Freezing one spin at a time: a lower bound for a seven-site piece of the triangular lattice in the Hubbard model

The sites, with one orbital each, lie on a triangular grid:

 1   2   3
   4       5   6
         7

The seven nearest-neighbour bonds are 1–2–3, 5–6, 1–4, 2–4, 3–5 and 5–7. The Hamiltonian is H = −t Σ hᵢⱼ + U Σ nᵢ↑nᵢ↓, where hᵢⱼ = Σσ (c†ᵢσ cⱼσ + h.c.) hops along a bond. Here t = −1 and U = 6, so energies are in units of |t|.

We bound E₀, the lowest energy of this finite lattice model with four electrons, from below using only 7×7 matrices.

Bounds are rounded outwards (lower ones down, upper ones up), unless marked “about”. Gaps and percentages come from the printed numbers.

The one-electron levels are −1.927, −1.203, −1, 0, 0.233, 1.645 and 2.253, so four free electrons close a shell below a gap of 0.203. Minimizing the one-body part and the interaction separately gives about −6.26. From above, the best determinant found, with Sᶻ = 1, gives −4.303 and a Lanczos vector of spin 1 over 441 determinants gives E₀ ≤ −4.887, a correlation energy of 0.584.

Every multiplet has a state with two electrons of each spin. Write H = H↑ + H↓, where H↑ has the up spins' one-body terms and half of the interaction. The down electrons don't move in H↑ (a Falicov–Kimball model), so its minimum is found by freezing them on two sites, raising those by 3, and filling the lowest two levels. H↓ has the same minimum. There are 21 patterns, in 12 symmetry classes, and all were bounded in interval arithmetic in <0.01 s. These are the lowest eight and the highest two. A bond is cut if just one of its ends holds a frozen electron.

frozen on | equivalent patterns | bonds cut | moving electrons there | energy ≥
{1, 6} | 4 | 3 | 0.03 | −2.8596
{1, 4} | 1 | 2 | 0.04 | −2.8309
{6, 7} | 1 | 2 | 0.02 | −2.7431
{1, 3} | 2 | 4 | 0.06 | −2.6635
{2, 6} | 2 | 4 | 0.04 | −2.5948
{5, 6} | 2 | 2 | 0.02 | −2.5583
{2, 3} | 1 | 3 | 0.03 | −2.5362
{3, 6} | 2 | 3 | 0.10 | −2.4258
{1, 5} | 2 | 5 | 0.17 | −2.1737
{2, 5} | 1 | 6 | 0.20 | −1.9201

With {1, 6} frozen, the filled levels are −1.800 and −1.060, and the next is −0.168. Before rounding, the filled levels add up to the table's first energy, so E₀ ≥ 2×(−2.8596) = −5.7192. That closes 39% of the distance from −6.26 to the upper bound and leaves 143% of the correlation energy.

Nothing yet makes the frozen and the moving electrons share one density, as the two spins do at Sᶻ = 0 in any multiplet. Adding Σ wᵢ(nᵢ↑ − nᵢ↓) to H↑ and subtracting it from H↓ leaves H unchanged, and keeps the halves mirror images. A moving electron now pays wᵢ and a frozen one −wᵢ. The table gives mean densities per spin and site for the pattern above, each rounded on its own, and tuned values of w, with w₁ = 0.

equivalent sites | frozen | moving | trial state | w
1, 4 | 1/2 | 0.16 | 0.32 | 0
2 | 0 | 0.52 | 0.32 | 0.23
3 | 0 | 0.32 | 0.25 | −0.04
5 | 0 | 0.53 | 0.33 | 0.27
6, 7 | 1/2 | 0.16 | 0.23 | −0.09

lowest patterns now | bonds cut | filled levels' sum ≥ | Σw over the pattern | energy ≥
{1, 4} | 2 | −2.6391 | 0 | −2.6391
{2, 6} | 4 | −2.4981 | 0.14 | −2.6381
{2, 3} | 3 | −2.4461 | 0.19 | −2.6361
{5, 6} | 2 | −2.4549 | 0.18 | −2.6349
{1, 6} | 3 | −2.6587 | −0.09 | −2.5687
{6, 7} | 2 | −2.6319 | −0.18 | −2.4519

So E₀ ≥ 2×(−2.6391) = −5.2782, and the gap shrinks by 53%, to 67% of the correlation energy. For other U and electron numbers N the same steps give:

U | N | a lowest pattern at w = 0 | bonds cut | E₀ ≥ | with tuned w | E₀ ≤ (determinant)
−4 | 4 | {2, 5} | 6 | −11.657 | −11.136 | −10.596
0.5 | 4 | {1, 4} | 2 | −6.167 | −5.911 | −5.879
2 | 4 | {1, 4} | 2 | −5.952 | −5.549 | −5.299
4 | 4 | {1, 6} | 3 | −5.795 | −5.371 | −4.667
8 | 4 | {1, 6} | 3 | −5.672 | −5.228 | −4.133
16 | 4 | {1, 6} | 3 | −5.583 | −5.137 | −4.130
6 | 2 | {1} | 2 | −3.820 | −3.390 | −3.147
6 | 6 | {3, 6, 7} | 4 | −5.891 | −4.801 | −3.334
6 | 8 | {1, 2, 3, 5} | 4 | 0.870 | 1.246 | 2.565
6 | 10 | {1, 2, 3, 4, 5} | 2 | 11.112 | 12.086 | 13.386